Size consistency of a 2-RDM bound: two Si–H σ bonds of disilene with its Si2–H5 and Si2–H6 bonds stretched to 2.65 Å, far from one B–C σ bond and one C–N π bond of the molecule BC#N with its B–C bond stretched to 2.65 Å

A. Disilene (H₄Si₂, SMILES [SiH2]=[SiH2], with its heavy atoms numbered from the left), with its Si2–H5 and Si2–H6 bonds stretched from 1.47 to 2.65 Å. We keep 4 electrons in 4 localized RHF/cc-pVDZ orbitals, and freeze the other 28. Filled in the mean field: 1 = σ(Si2–H5), 2 = σ(Si2–H6). Empty: 3 = σ*(Si2–H5), 4 = σ*(Si2–H6).

B. The molecule CH₂BN (SMILES BC#N), with its B–C bond stretched from 1.51 to 2.65 Å. Bond lengths in Å: C–N 1.15. We keep 4 electrons in 4 localized RHF/cc-pVDZ orbitals, and freeze the other 16. Filled in the mean field: 5 = σ(B–C), 6 = π(C–N). Empty: 7 = σ*(B–C), 8 = π*(C–N).

H = Σ h_pq E_pq + ½ Σ (pq|rs)(E_pq E_rs − δ_qr E_ps), where E_pq = a_p†a_q + b_p†b_q, and a and b annihilate up and down electrons. Our bounds are for this finite model, defined by these rounded integrals, with h_pq = h_qp, (pq|rs) = (qp|rs) = (rs|pq) and all others zero. All energies are in millihartree.
h11 = −1053, h22 = −1053, h33 = −920, h44 = −920, h55 = −1698, h66 = −1625, h77 = −1081, h88 = −1292, h12 = −1, h13 = −18, h14 = −7, h23 = −7, h24 = −18, h34 = −16, h57 = 271, h68 = −129
(11|11) = 351, (11|22) = 185, (11|33) = 349, (11|44) = 209, (22|22) = 351, (22|33) = 209, (22|44) = 349, (33|33) = 377, (33|44) = 244, (44|44) = 377, (55|55) = 522, (55|66) = 348, (55|77) = 390, (55|88) = 400, (66|66) = 529, (66|77) = 240, (66|88) = 524, (77|77) = 464, (77|88) = 269, (88|88) = 556
(12|12) = 10, (13|13) = 118, (14|14) = 8, (23|23) = 8, (24|24) = 118, (34|34) = 15, (56|56) = 21, (57|57) = 105, (58|58) = 43, (67|67) = 5, (68|68) = 149, (78|78) = 13
(11|12) = −7, (11|13) = −62, (11|14) = −13, (11|23) = 19, (11|24) = 42, (11|34) = 7, (22|12) = −7, (22|13) = 42, (22|14) = 19, (22|23) = −13, (22|24) = −62, (22|34) = 7, (33|12) = −5, (33|13) = −37, (33|14) = −12, (33|23) = 17, (33|24) = 54, (33|34) = 2, (44|12) = −5, (44|13) = 54, (44|14) = 17, (44|23) = −12, (44|24) = −37, (44|34) = 2, (55|57) = −101, (55|68) = 101, (66|57) = −90, (66|68) = −43, (77|57) = 32, (77|68) = 56, (88|57) = −111, (88|68) = −18
(12|13) = 18, (12|14) = 3, (12|23) = 3, (12|24) = 18, (13|14) = 12, (13|23) = −11, (13|24) = 16, (13|34) = −13, (14|23) = 1, (14|24) = −11, (14|34) = 7, (23|24) = 12, (23|34) = 7, (24|34) = −13, (56|58) = 29, (56|67) = −10, (56|78) = −15, (57|68) = −37, (58|67) = −14, (58|78) = −22, (67|78) = 8

A and B are so far apart that they don't interact, but we treat them as one system, so N = 8. Does the error of a lower bound add over the two, and how cheaply can we bound the energy E of the lowest singlet to within 0.15, using no density matrix that covers a whole molecule? The variational 2-RDM (two-electron reduced density matrix) lower bound, or bootstrap, is a semidefinite program. Its unknowns are the one- and two-body moments (expectation values), and it minimizes ⟨H⟩ under conditions that the true state meets. The moments that it finds, the minimizer, need not be those of any state. They can be taken real, and averaged over spin rotations, the changes of orbitals' signs that leave H unchanged and a common phase of A's orbitals. We start with the sum rules ⟨N⟩ = 8, ⟨E_pq N⟩ = 8⟨E_pq⟩ and ⟨S²⟩ = 0, and with ⟨O†O⟩ ≥ 0 for every O that removes two electrons (the P condition), adds two (Q) or moves one (G). At each step we try further conditions, going on to larger ones, up to a limit, if none gains much. We shortlist them by their results, and from that list keep the cheapest that meets the target, or else the cheapest that gains at least nine tenths as much as the best.

For orbital 1, say, α1 = a1†a1, β1 = b1†b1, α1′ = 1 − α1, n1 = E11, m1 = 2 − n1, S1 is its spin, and z1, s1 and d1 project on zero, single and double occupation. A configuration lists the number of electrons in each orbital. The upper bound comes from a trial state, here the lowest singlet eigenvector, at −7151.530. Its main configurations, with their weights rounded down, are 22002200 79.7%, 02202200 6.3%, 20022200 6.3%, 22002002 2.2%, 22000220 1.8%, 22001111 0.57%. Numbers are computed in floating point unless they are called proved. Proved bounds are rounded outwards. Unproved energies and gains can be off by 1 in their last digit, as we round them so that they add up. Working uses the printed numbers, an expectation value given without working uses the unrounded moments, and a 0 may be a small number rounded.

The best way to share the electrons is A with 4 electrons and spin 0, at −2859.801, and B with 4 electrons and spin 0, at −4291.729. On each alone, P, Q and G leave gaps of 0.882 and 3.123, which add up to 4.005. H has no terms that link A and B, so equally good minimizers can differ in the moments that do, and a difference or violation there may cost no energy.

Step 1. P, Q and G give −7157.032, which leaves a gap of 5.502. We show a few of the moments, rounded, in units of 10⁻⁴. We mostly pick ones that differ a lot from the trial state's, or that a test below depends on.
moment | meaning | trial state | minimizer
d8 | π*(C–N) of B doubly occupied | 282 | 328
m1n7 | holes in σ(Si2–H5) of A times electrons in σ*(B–C) of B | 89 | 1249
m2n7 | holes in σ(Si2–H6) of A times electrons in σ*(B–C) of B | 89 | 1249
n7n8 | electrons in σ*(B–C) of B times electrons in π*(C–N) of B | 110 | 312
S5·S8 | spin correlation of σ(B–C) of B and π*(C–N) of B | 7 | 16
E75² | a pair from σ(B–C) of B to σ*(B–C) of B | −2923 | −3157
E85² | a pair from σ(B–C) of B to π*(C–N) of B | −512 | −1013
Against the trial state, the minimizer changes the terms of H that move no electrons by +6.53. Among the others, it saves most on moving a pair from σ(B–C) of B to σ*(B–C) of B (−2.46), then a pair from σ(B–C) of B to π*(C–N) of B (−2.15), then a pair from π(C–N) of B to π*(C–N) of B (−2.12).
With K = n3 + n4 + n7 + n8 electrons excited, ⟨K(K − 1)⟩/⟨K⟩ would be 1 for double excitations alone. It is 1.27 in the trial state and 2.45 in the minimizer, whose excitations come in larger bunches.

From the trial state to the minimizer, A's mean number of electrons goes 4.0000 → 3.9998, its variance 0.0000 → 0.0028 and its squared spin 0.0000 → 0.0017. A's energy changes by −1.602, and B's by −3.900.

At each step we separately build a bound on each molecule's own energy, and may reserve a numbered test for one of them, even if other kinds of test promise more. To find the other numbered tests, we scan thousands of simple inequalities at the minimizer, and pick a few that it breaks, favouring short ones with a large estimated gain. For contrast, we sometimes add one that it meets.

(1) W = S7·S8 − 3 S5·S8 vanishes unless π*(C–N) of B has an unpaired electron. If only orbital 7 has one too, W ≥ −¾, and if only 5 has, W ≥ −¾. If both have, W is −½ in the quartet and ½ ± ½√13 in the doublets. So, rounding down, W ≥ −(11/8) s8.
⟨(11/8) s8 + S7·S8 − 3 S5·S8⟩ = (11/8)(21) + (−23) − 3(16) ≈ −42, which is impossible. The trial state gives 28.4. Mixing in 42/70.4 ≈ 60% of the trial state would repair it, so alone it can close at most that much of the gap.

(2) Let T = S3 + S4 + S7, the spin of σ*(Si2–H5) of A, σ*(Si2–H6) of A and σ*(B–C) of B, and X = s7 − s3 − s4. If just 7 is singly occupied, X = 1 and a spin is left over, so T² ≥ ¾. Otherwise X ≤ 0. So T² ≥ ¾X.
⟨T² − ¾X⟩ = ⟨(3/2) s3 + (3/2) s4 + 2 S3·S4 + 2 S3·S7 + 2 S4·S7⟩ = (3/2)(32) + (3/2)(32) + 2(−12) + 2(−13) + 2(−13) = 20, so it holds. The trial state gives 101.

(3) Let F be the part of H on molecule B.
Diagonalizing it for each number of electrons and spin that can occur there, and rounding down to eighths, shows that F is at least: (0, 0) 0, (1, ½) −1800.25, (2, 0) −3009.5, (2, 1) −3064, (3, ½) −3868, (3, 3/2) −3579.375, (4, 0) −4291.75, (4, 1) −4104.25, (4, 2) −3861, (5, ½) −4213.25, (5, 3/2) −3899.125, (6, 0) −3693.5, (6, 1) −3582.875, (7, ½) −2769, (8, 0) −1309.
With X = n5 + n6 + n7 + n8 − 4 and T = S5 + S6 + S7 + S8, it follows that F ≥ L = −4293 − 164 X + 189 X² + 72 T². This is a subsystem constraint.
As plain numbers, the minimizer has ⟨F⟩ = −4295.63, ⟨X⟩ = 0.0002, ⟨X²⟩ = 0.0028 and ⟨T²⟩ = 0.0017, so ⟨F − L⟩ = −4295.63 + 4293 + 164(0.0002) − 189(0.0028) − 72(0.0017) ≈ −3.25, which is impossible. The trial state gives 1.27. So alone it can close at most 3.25/4.52 ≈ 72% of the gap.

Erdahl's T1 condition is ⟨O†O + OO†⟩ ≥ 0 for any sum O of products of three annihilators. The three-body terms cancel. T2 is like T1, but for products of a creator followed by two annihilators. T2′ extends T2 by letting each of its two squares add its own single annihilators, on any of the same orbitals, to O. Braces limit O to some orbitals. Three sets in braces give the orbitals for each of O's three factors. Doublet or quartet limits O to that spin. We can ask that a few orbitals have a positive reduced density matrix, with only the electron numbers and spins that the other orbitals can complete. Its higher moments are new unknowns, shared with any other condition on those orbitals. A triangle inequality says that the probabilities of an occupation pattern on three spin orbitals and of its opposite have a nonnegative sum.
A condition's cost is its number of Lagrange multipliers: one for an equation or inequality, and r(r + 1)/2 for each spin block with r rows, which makes 6304 for P, Q and G. Its least eigenvalue is that of its matrix at the current minimizer, in the moments' units, with a row for each distinct product of operators. Its gain is the rise in the bound when we add it and solve again. A density matrix has a row for each allowed state. Higher moments are chosen to make the least eigenvalue as large as possible, even where kept conditions share them.
We usually include T1 or T2 on one whole molecule, drawn at random. To search for good orbitals for another condition, we estimate the gains of many choices, solve with up to three of the most promising, and list the best. Other candidates may just take the orbitals of a numbered test. In all we solve with 14 conditions, and list 10.
condition | cost | least eigenvalue | gain
(3) alone | 1 | – | 2.861
(1) alone | 1 | – | 0.146
density matrix of {5,7,8} | 105 | −3.0 | 1.671
T1 on {6,7}{5,6,8}{5,7,8} | 181 | −63 | 3.773
T1 on {1,2,3,4} | 220 | −129 | 1.578
T1 on {5,6,7,8} | 220 | −64 | 3.789
T2′ on {1,3}†{1,2}{2,4} | 274 | −68 | 0.484
all triangle inequalities | 1120 | −171 | 1.140
doublet T2 on {1,2,3,4}†{1,2}{1,2,3,4} | 1176 | −105 | 1.208
quartet T2 on {1,2,4,6}†{1,2,3,7}{2,3,4,5,7} | 1596 | −245 | 1.139
We keep T1 on {6,7}{5,6,8}{5,7,8}, and the gap falls to 1.729.

Step 2.
moment | meaning | trial state | minimizer
m1m2 | holes in σ(Si2–H5) of A times holes in σ(Si2–H6) of A | 253 | 673
m1n3 | holes in σ(Si2–H5) of A times electrons in σ*(Si2–H5) of A | 2980 | 3117
m1n4 | holes in σ(Si2–H5) of A times electrons in σ*(Si2–H6) of A | 289 | 526
m2n3 | holes in σ(Si2–H6) of A times electrons in σ*(Si2–H5) of A | 289 | 526
E41E32 | electrons from σ(Si2–H5) of A to σ*(Si2–H6) of A and from σ(Si2–H6) of A to σ*(Si2–H5) of A | −29 | −627
⟨K(K − 1)⟩/⟨K⟩ is 1.52, against 1.27 in the trial state.

A's mean number of electrons goes 4.0000 → 4.0001, its variance 0.0000 → 0.0022 and its squared spin 0.0000 → 0.0004. A's energy changes by −1.688, and B's by −0.041.

(4) This tests the amplitude for moving an electron from σ(Si2–H6) of A to σ*(Si2–H5) of A with the T2 operators u = b2†a1a3 and v = b2†a1a2, writing (u,v) for ⟨u†v + vu†⟩.
(u,u) = ⟨α1β2′α3 + α1′β2α3′⟩ = ⟨½ m1 − ¼ m1m2 − ¼ m1n3 + ¼ m2n3 + ⅓ S1·S2 + ⅓ S1·S3 + ⅓ S2·S3⟩ = ½(1590) − ¼(673) − ¼(3117) + ¼(526) + ⅓(−17) + ⅓(−9) + ⅓(4) ≈ −28.3, which is already impossible
(v,v) = ⟨α1α2β2′ + α1′α2′β2⟩ = ⟨½ m2 − z2 + ⅔ S1·S2⟩ = ½(1590) − 779 + ⅔(−17) ≈ 4.7
(u,v) = ⟨−a3†a2α1′ + a3†a2β2′⟩ = ⟨½ E32m2 − ⅙ E32m1 − ⅙ E31E12⟩ = ½(−23) − ⅙(51) − ⅙(−34) ≈ −14.3
For O = 3u + v, (O,O) = 9(−28.3) + 4.7 + 6(−14.3) ≈ −336, which is impossible. The trial state gives 165.

(5) An odd number of electrons in σ(Si2–H6) of A, σ*(Si2–H5) of A and σ*(Si2–H6) of A leaves a net spin. With Y = m2 − n3 − n4 + 1 and T = S2 + S3 + S4, Y + 2Tz is odd, so its square is at least 1, and averaging over rotations gives 3Y² + 4T² ≥ 3.
⟨Y²⟩ = ⟨1 + 3 m2 − n3 − n4 + 2 z2 + 2 d3 + 2 d4 − 2 m2n3 − 2 m2n4 + 2 n3n4⟩ = 10000 + 3(1590) − 1590 − 1590 + 2(779) + 2(781) + 2(781) − 2(526) − 2(3117) + 2(322) = 9630
⟨T²⟩ = ⟨¾ s2 + ¾ s3 + ¾ s4 + 2 S2·S3 + 2 S2·S4 + 2 S3·S4⟩ = ¾(31) + ¾(27) + ¾(27) + 2(4) + 2(−9) + 2(−14) = 25.75
⟨3Y² + 4T² − 3⟩ = 3(9630) + 4(25.75) − 30000 = −1007, which is impossible. The trial state gives 0.

(6) Let F be the part of H on molecule A.
Diagonalizing it for each number of electrons and spin that can occur there shows that F is at least: (0, 0) 0, (1, ½) −1059.125, (2, 0) −1924.5, (2, 1) −1936.25, (3, ½) −2533.375, (3, 3/2) −2466.75, (4, 0) −2859.875, (4, 1) −2768.625, (4, 2) −2678, (5, ½) −2774.125, (5, 3/2) −2663.25, (6, 0) −2396.625, (6, 1) −2423.875, (7, ½) −1750.5, (8, 0) −810.
With X = n1 + n2 + n3 + n4 − 4 and T = S1 + S2 + S3 + S4, it follows that F ≥ L = −2859.875 − 113 X + 150 X² + 30 T².
As plain numbers, the minimizer has ⟨F⟩ = −2861.49, ⟨X⟩ = 0.0001, ⟨X²⟩ = 0.0022 and ⟨T²⟩ = 0.0004, so ⟨F − L⟩ = −2861.49 + 2859.875 + 113(0.0001) − 150(0.0022) − 30(0.0004) ≈ −1.95, which is impossible. The trial state gives 0.07.

The Brillouin conditions are ⟨[H, E_pq]⟩ = 0, which holds in any eigenstate.
We solve with 16 conditions, and list 12. From a long list like this one we also drop some at random, but never the best of all.
condition | cost | least eigenvalue | gain
(6) alone | 1 | – | 1.469
(5) alone | 1 | – | 0.249
Brillouin conditions | 28 | – | 0.000
density matrix of {1,2,3} | 105 | −6.7 | 0.475
density matrix of {2,3,4} | 105 | −5.8 | 0.479
T1 on {1,2}{1,3}{2,3,4} | 130 | −126 | 1.146
T1 on {5,6,7,8} | 220 | −1.4 | 0.016
(4) for every choice of orbitals | 336 | – | 0.197
T2′ on {1,2,3,4}†{2}{2,3,4} | 442 | −66 | 0.391
quartet T2 on {1,2,3}†{1,3,4,6}{2,3,4,6} | 465 | −90 | 1.169
T1 on {1,2,3,4,7} | 875 | −127 | 1.437
doublet T2 on {1,2,3,4}†{1,2,3}{1,2,4} | 1596 | −153 | 1.345
The last addition has cut the gain of T1 on {5,6,7,8} from 3.789 to 0.016. We keep (6) alone, and the gap falls to 0.260.

Step 3.
moment | meaning | trial state | minimizer
d4 | σ*(Si2–H6) of A doubly occupied | 743 | 827
n3n8 | electrons in σ*(Si2–H5) of A times electrons in π*(C–N) of B | 98 | 563
n4n8 | electrons in σ*(Si2–H6) of A times electrons in π*(C–N) of B | 98 | 563
E31² | a pair from σ(Si2–H5) of A to σ*(Si2–H5) of A | −5143 | −5289
E12E43 | electrons from σ(Si2–H6) of A to σ(Si2–H5) of A and from σ*(Si2–H5) of A to σ*(Si2–H6) of A | −198 | −686
⟨K(K − 1)⟩/⟨K⟩ is 2.12, against 1.27 in the trial state.

A's mean number of electrons goes 4.0000 → 4.0000, its variance 0.0000 → 0.0000 and its squared spin 0.0000 → 0.0000. A's energy changes by −0.076, and B's by −0.184.

(7) This tests the amplitude for moving two electrons from σ(Si2–H6) of A and σ*(Si2–H5) of A to σ(Si2–H5) of A and σ*(Si2–H6) of A with the T2 operators u = b4†a1a4, v = b3†a1a4, w = b4†a2a3 and x = b1†a3a4.
(u,u) = ⟨α1α4β4′ + α1′α4′β4⟩ = ⟨½ n4 − d4 + ⅔ S1·S4⟩ = 17
(v,v) = ⟨α1β3′α4 + α1′β3α4′⟩ = ⟨½ n4 + ¼ m1n3 − ¼ m1n4 − ¼ n3n4 + ⅓ S1·S3 + ⅓ S1·S4 + ⅓ S3·S4⟩ = 1380
(w,w) = ⟨α2α3β4′ + α2′α3′β4⟩ = ⟨½ n3 − ¼ m2n3 + ¼ m2n4 − ¼ n3n4 + ⅓ S2·S3 + ⅓ S2·S4 + ⅓ S3·S4⟩ = 1380
(x,x) = ⟨β1′α3α4 + β1α3′α4′⟩ = ⟨1 − ½ m1 − ½ n3 − ½ n4 + ¼ m1n3 + ¼ m1n4 + ¼ n3n4 + ⅓ S1·S3 + ⅓ S1·S4 + ⅓ S3·S4⟩ = 8542
(u,v) = ⟨b4†b3α1′ − b4†b3α4⟩ = ⟨−½ E43n4 + ⅓ E43m1 − ⅙ E41E13⟩ = 0
(u,w) = ⟨a1†a4†a3a2⟩ = ⟨⅙ E12E43 − ⅙ E42E13⟩ = −185
(u,x) = ⟨−a3†b4†b1a1⟩ = ⟨−½ E31E41⟩ = 270
(v,w) = 0
(v,x) = ⟨−a3†b3†b1a1⟩ = ⟨−½ E31²⟩ = 2645
(w,x) = ⟨a4†b4†b1a2⟩ = ⟨½ E41E42⟩ = 291
For O = 15u + 2v + 2w − x, (O,O) = 225(17) + 4(1380) + 4(1380) + 8542 + 60(0) + 60(−185) − 30(270) + 8(0) − 4(2645) − 4(291) = −7537, which is impossible. The trial state gives 2018.

We solve with 22 conditions, and list 12.
condition | cost | least eigenvalue | gain
(7) with any coefficients | 10 | −34 | 0.000
Brillouin conditions | 28 | – | 0.000
T1 on {5,6,7,8} | 220 | −0.16 | 0.004
T1 on {1,2,3,4} | 220 | −93 | 0.000
quartet T2 on {1,2,3,4} | 300 | −93 | 0.000
T2 on {1,3,4}†{3,4}{1,2,3} | 681 | −83 | 0.000
T1 on {1,2,3,4,5} | 875 | −93 | 0.000
doublet T2 on {1,2,3,4}†{1,2,4}{2,3,4} | 1596 | −138 | 0.000
quartet T2 on {1,2,3,4}†{1,3,4,6,8}{2,3,4,6,8} | 1830 | −93 | 0.001
T2′ on {1,2,3,4} | 2928 | −231 | 0.074
quartet T2 on {1,2,3,4}†{1,3,4,5,6,8}{2,3,4,5,6,8} | 3570 | −93 | 0.001
T2′ on {1,2,3,4,6} | 10455 | −259 | 0.074
We keep T2′ on {1,2,3,4}, and the gap falls to 0.186.

Step 4. The unit is now 10⁻⁵.
moment | meaning | trial state | minimizer
m2n8 | holes in σ(Si2–H6) of A times electrons in π*(C–N) of B | 977 | 5504
n3n8 | electrons in σ*(Si2–H5) of A times electrons in π*(C–N) of B | 977 | 5506
n4n8 | electrons in σ*(Si2–H6) of A times electrons in π*(C–N) of B | 977 | 5506
E86² | a pair from π(C–N) of B to π*(C–N) of B | −32553 | −32679
E75E86 | electrons from σ(B–C) of B to σ*(B–C) of B and from π(C–N) of B to π*(C–N) of B | 9770 | 10053
Against the trial state, the minimizer changes the terms of H that move no electrons by +0.465. Among the others, it saves most on moving a pair from π(C–N) of B to π*(C–N) of B (−0.188), then two electrons from σ(B–C) of B and π(C–N) of B to σ*(B–C) of B and π*(C–N) of B (−0.184), then an electron from π(C–N) of B to π*(C–N) of B (−0.129).
⟨K(K − 1)⟩/⟨K⟩ is 2.05, against 1.27 in the trial state.

A's mean number of electrons goes 4.0000 → 4.0000, its variance 0.0000 → 0.0000 and its squared spin 0.0000 → 0.0000. A's energy changes by 0.000, and B's by −0.186.

We solve with 12 conditions, and list 10.
condition | cost | least eigenvalue | gain
T1 on {5,6,7,8} | 220 | −1.6 | 0.004
quartet T2 on {5,6,7,8}†{4,6,7,8}{5,6,7,8} | 820 | −2.3 | 0.005
density matrix of {3,5,6,7} | 945 | −5.3 | 0.035
doublet T2 on {5,6,7,8} | 2080 | −87 | 0.152
T2 on {5,6,7,8} | 2380 | −87 | 0.152
doublet T2 on {1,2,3,4,5,6}†{1,2,3,5}{1,2,3,6} | 9591 | −1355 | 0.000
T2′ on {1,2,3,4,6} | 10455 | −1386 | 0.000
quartet T2 on {2,3,5,6,7,8}†{1,3,4,5,6,7,8}{2,3,4,5,6,7,8} | 14196 | −2.3 | 0.005
all of T1 | 15792 | −1.6 | 0.004
T2′ on {1,3,5,6,7,8} | 30201 | −1664 | 0.171
We keep doublet T2 on {5,6,7,8}, and the gap falls to 0.034.

In place of our additions, the density matrices of {1,2,3,4} and {5,6,7,8} would treat each molecule exactly, cost 1890 and leave 0.000. Since H conserves A's number of electrons, we could also fix it with further sum rules, and take the least of the bounds for all possible numbers. For those nearest the trial state's, P, Q and G alone then give −6749.837 for 3, −7155.700 for 4 and −6646.489 for 5.

Our four additions cost 5190, and meet the target. Leaving out each addition in turn would lose 0.044, 0.000, 0.093 and 0.152. So T2′ on {1,2,3,4}, the costliest that the target can spare, could now be dropped, which would save 2928 and leave a gap of 0.127. For comparison, P, Q and G would leave 0.289 with all of T1 at a cost of 15792, or 0.015 with all of T2′ at a cost of 164856.

For the conditions that we kept, the Lagrange multipliers write H as a constant plus terms with nonnegative expectation values (a sum-of-squares certificate, too long to print). Rounding them and the trial state, checking in exact arithmetic and rounding the result outwards proves −7151.565 ≤ E ≤ −7151.530.
Evaluating the certificate in the trial state shows where the remaining gap is, rounded so as to add up: 0.009 in Q, 0.023 in G and 0.002 in doublet T2 on {5,6,7,8}. The other conditions have under 0.001 each.